Ising triangular-lattice fragment of six spins with a mode that reaches two spins

With Pauli matrices X, Y, Z, and no cut-off on the quanta, whose energy is the unit,
H = h + a†a + gV(a + a†), g = 0.4,
h = Z₁ + Z₂ + Z₃ + Z₄ + Z₅ + Z₆ + 0.25(Z₁Z₂ + Z₂Z₃ + Z₃Z₄ + Z₃Z₅ + Z₃Z₆ + Z₄Z₅ + Z₅Z₆),
V = X₂ + X₄.
Enclose the lowest energy E.

Bounds, which may include a small safety margin, are rounded outwards (lower ones down, upper ones up). Gaps come from the printed numbers.

h has the lowest level −4.250. With |A|² = A†A, dropping |a + gV|² leaves h − 0.16V² ≥ −4.620, where
V² = 2 + 2X₂X₄.
The bound ignores the commutators
C = [h, V] = 2i(Y₂ + Y₄) + 0.5i(Z₁Y₂ + Y₂Z₃ + Z₃Y₄ + Y₄Z₅),
D = [V, C] = −4(Z₂ + Z₄) − Z₁Z₂ − Z₂Z₃ − Z₃Z₄ − Z₄Z₅,
C†C = 9 + 2(Z₁ + Z₅) + 4Z₃ + 0.5(Z₁Z₃ + Z₃Z₅) + 8.5Y₂Y₄ + 2(Z₁Y₂Y₄ + Y₂Y₄Z₅) + 4Y₂Z₃Y₄ + 0.5(Z₁Y₂Z₃Y₄ + Z₁Y₂Y₄Z₅ + Y₂Z₃Y₄Z₅).

Eigenstates have ⟨[H, Va]⟩ = ⟨(C − V)a − gV²⟩ = 0. Adding cg times this and its adjoint turns the square into |a + g(1 − c)V − gcC|², and leaves h − g²[(1 + c²)V² − c(1 − c)D + c²C†C]. Its lowest level, a lower bound on E for any c, is at least −4.557 at c = 0.15, −4.549 at 0.2, −4.547 at 0.25, −4.551 at 0.3 and −4.578 at 0.4 (near the best of eleven values tried, 30 ms in all). For c = 0.25 the operator is
h − 0.17V² + 0.03D − 0.01C†C = −0.43 + 0.98(Z₁ + Z₅) + 0.88(Z₂ + Z₄) + 0.96Z₃ + Z₆ + 0.22(Z₁Z₂ + Z₂Z₃ + Z₃Z₄ + Z₄Z₅) − 0.005Z₁Z₃ − 0.34X₂X₄ − 0.085Y₂Y₄ + 0.245Z₃Z₅ + 0.25(Z₃Z₆ + Z₅Z₆) − 0.02(Z₁Y₂Y₄ + Y₂Y₄Z₅) − 0.04Y₂Z₃Y₄ − 0.005(Z₁Y₂Z₃Y₄ + Z₁Y₂Y₄Z₅ + Y₂Z₃Y₄Z₅).

The adiabatic bound works with the coordinate q = (a + a†)/2 instead. The zero-point energy of an oscillator of frequency κ gives a†a ≥ (1 − κ²)q² − (1 − κ)/2, and what is left can be minimized at each q. The lowest level of h + 0.8qV is concave in q, so it lies above its chords, and its slope is at most 1.6 in size. At q = 0, ±0.2, …, ±1 it is at least −4.251, −4.3, −4.438, −4.637, −4.875, −5.137. With κ = 0.45 the worst piece is −3.923 − 1.19q + 0.7975q² − 0.275, at q ≈ 0.746, so E ≥ −4.642. A finer and wider grid gives −4.640 at κ = 0.45, and a coherent state at q = 0.5 gives E ≤ −4.280.

Ritz gives −4.409 with 1 quantum, −4.448 with 2 and −4.45959 with 4. From below, E ≥ x if every 64×64 pivot Fₙ = h + n − x − (n + 1)g²VFₙ₊₁⁻¹V is positive, where a completed square shows Fₙ ≥ n/2 for large n. With that and Ritz at 16 quanta, E is in [−4.4598426, −4.4598425] (0.1 s). Relative to the shift from h's level (≈ 0.210) the gaps are 76% (square), 42% (commutator) and 86% (adiabatic).

uncertified means | h | V² | D | C†C
lowest level at c = 0 | −4.20 | 2.61 | 3.81 | 1.39
at c = 0.25 | −4.19 | 2.68 | 3.76 | 1.32
Ritz state, with ⟨a†a⟩ ≈ 0.19 | −4.10 | 2.61 | 3.41 | 1.87

As g varies, with the lower bounds on the left:
g | square | commutator (c) | adiabatic (κ) | E | coherent state
0.1 | −4.271 | −4.266 (0.25) | −4.271 (0.96) | [−4.261, −4.260] | −4.249
0.2 | −4.334 | −4.314 (0.25) | −4.336 (0.85) | [−4.293, −4.292] | −4.249
0.3 | −4.447 | −4.403 (0.25) | −4.450 (0.65) | [−4.355, −4.354] | −4.249
0.4 | −4.620 | −4.547 (0.25) | −4.640 (0.45) | [−4.460, −4.459] | −4.280
0.6 | −5.203 | −5.082 (0.2) | −5.317 (0.2) | [−4.937, −4.936] | −4.863
0.8 | −6.155 | −6.035 (0.15) | −6.383 (0.1) | [−5.922, −5.921] | −5.907